Klein–Gordon levels of a pion bound to a uniformly charged Ba nucleus, from both sides

In the continuum in three dimensions (ħ = c = 1, unit mass), (E − V)²ψ = (1 − ∇²)ψ with V = −0.409(3 − r²/19.36)/8.8 for r < 4.4 and −0.409/r beyond. This models a fixed nucleus with Z = 56, with rounded parameters and no other forces, and mc² is taken as 139.6 MeV. Bound the lowest positive E for ℓ = 0, ℓ = 1 and ℓ = 2. Errors are relative to the binding energy 1 − E.

Bounds are rounded outwards (lower ones down, upper ones up). Errors come from the printed numbers.

In each sector, and for any φ(r), completing a square gives 1 − ∇² ≥ M = 1 + φ′ + (2ℓ + 2)φ/r − φ². A solution needs (E − V)² ≥ M somewhere, and V ≤ 0, so E ≥ inf L with L = V + √M. From above, a trial energy E < 1 is at or above the level once ⟨(E − V)²⟩ ≥ 1 + ⟨p²⟩ in some state, so any reduced radial function u gives E ≤ ⟨V⟩ + √(1 + ⟨p²⟩ − ⟨V²⟩ + ⟨V⟩²). From a simple start, and with coefficients from convex optimization, each step adds the term that does best and can be rounded and proved in interval arithmetic, with near ties going to the shorter formula. A few of the others, picked by rank, are compared with it, using unrounded and uncertified optima. The tables give L at a few radii, the lower bound's error, and the time to round and prove it. Errors are measured from the middle of a validated node count's interval.

Take ℓ = 0. As V ≥ −0.409/r, N = ½ + √(0.25 − 0.167281) ≈ 0.787609 gives E ≥ N/√(N² + 0.167281) ≥ 0.8874 (115%).
1. With φ = 0.3, M = 0.6/r + 0.91 and L ≥ 0.9285, tightest at r ≈ 3.9.
2. Adding r/(100 + r²) removes 82% of the error. That gain would be 99% as large with r e^(−0.1r) and 26% with r/(0.5 + r). The constant drops out. With φ = 5.96r/(100 + r²), M = 1 + 17.88/(100 + r²) − 47.4416r²/(100 + r²)² and L ≥ 0.9441, tightest at r ≈ 2.7 and 11.
A node count gives 0.9475813 < E < 0.9475814.
step | L(1) | L(2.9) | L(5.2) | L(8.6) | L(10) | error | time
1 | 1.0918 | 0.9376 | 0.9340 | 0.9423 | 0.9440 | 36% | 30 ms
2 | 0.9457 | 0.9442 | 0.9515 | 0.9458 | 0.9444 | 6.6% | 50 ms
u = r e^(−0.23r) has ⟨p²⟩ = 0.0529, ⟨V⟩ ≈ −0.07611 and ⟨V²⟩ ≈ 0.00689, so the root is about 1.02557 and E ≤ 0.9495 (3.7%). u = r e^(−0.31√(r² + 16)) has ⟨p²⟩ ≈ 0.0578157, ⟨V⟩ ≈ −0.0804267 and ⟨V²⟩ ≈ 0.0074091, so the root is about 1.0280443 and E ≤ 0.947618 (0.070%). The Schrödinger level, near 0.948428 with its rest mass, is too high by about 1.6%.

Take ℓ = 1. As V ≥ −0.409/r, N = ½ + √(2.25 − 0.167281) ≈ 1.94316 gives E ≥ N/√(N² + 0.167281) ≥ 0.97855 (3.0%).
1. With φ = 0.2095, M = 0.838/r + 0.95610975 and L ≥ 0.9777, tightest at r ≈ 4.3 and ∞.
2. Adding r/(25 + r²) removes 59% of the error. That gain would be 98% as large with 1/(5 + r). With φ = 0.203 + 0.1r/(25 + r²), M = 0.812/r + 0.958791 + 0.5/(25 + r²) − 0.0406r/(25 + r²) − 0.21r²/(25 + r²)² and L ≥ 0.97857, tightest at r ≈ 13.
A node count gives 0.97916669 < E < 0.97916670.
step | L(3) | L(6.9) | L(11) | L(18) | L(30) | error | time
1 | 0.9937 | 0.9788 | 0.9788 | 0.9786 | 0.9784 | 7.0% | 20 ms
2 | 0.99525 | 0.97880 | 0.97859 | 0.97862 | 0.97877 | 2.9% | 70 ms
u = r² e^(−0.2r) has ⟨p²⟩ = 1/25 = 0.04, ⟨V⟩ ≈ −0.0403736 and ⟨V²⟩ ≈ 0.0020564, so the root is about 1.0195948 and E ≤ 0.979222 (0.27%). u = r² e^(−0.207√(r² + 6.25)) has ⟨p²⟩ ≈ 0.03997610, ⟨V⟩ ≈ −0.04042201 and ⟨V²⟩ ≈ 0.00203775, so the root is about 1.01959418 and E ≤ 0.9791722 (0.026%).

Take ℓ = 2. As V ≥ −0.409/r, N = ½ + √(6.25 − 0.167281) ≈ 2.96632 gives E ≥ N/√(N² + 0.167281) ≥ 0.9906277 (0.023%).
1. With φ = 0.1414, M = 0.8484/r + 0.98000604 and L ≥ 0.98995, tightest at r ≈ 4.3 and ∞.
2. Adding r/(1 + r²) removes 99.6% of the error. That gain would be 99.6% as large with r/(1 + r). With φ = 0.13656 + 0.0347r/(1 + r²), M = 0.81936/r + 0.9813513664 + 0.2429/(1 + r²) − 0.009477264r/(1 + r²) − 0.07060409r²/(1 + r²)² and L ≥ 0.9906269, tightest at r ≈ 23.
A node count gives 0.990629813 < E < 0.990629814.
step | L(8) | L(16) | L(24) | L(35) | L(50) | error | time
1 | 0.99102 | 0.99082 | 0.99061 | 0.99044 | 0.99031 | 7.3% | 20 ms
2 | 0.9906391 | 0.9906278 | 0.9906269 | 0.9906274 | 0.9906283 | 0.031% | 0.1 s
u = r³ e^(−0.14r) has ⟨p²⟩ = 0.0196, ⟨V⟩ ≈ −0.01908471 and ⟨V²⟩ ≈ 0.00043663, so the root is about 1.00971659 and E ≤ 0.9906319 (0.022%). u = r^2.98 e^(−0.137r) has ⟨p²⟩ ≈ 0.019021949, ⟨V⟩ ≈ −0.018801158 and ⟨V²⟩ ≈ 0.000424325, so the root is about 1.009431081 and E ≤ 0.99062993 (0.0012%).

Without the node counts, the best bounds above put the steps from one of these levels to the next between 4.32 and 4.90 MeV, and between 1.599 and 1.684 MeV.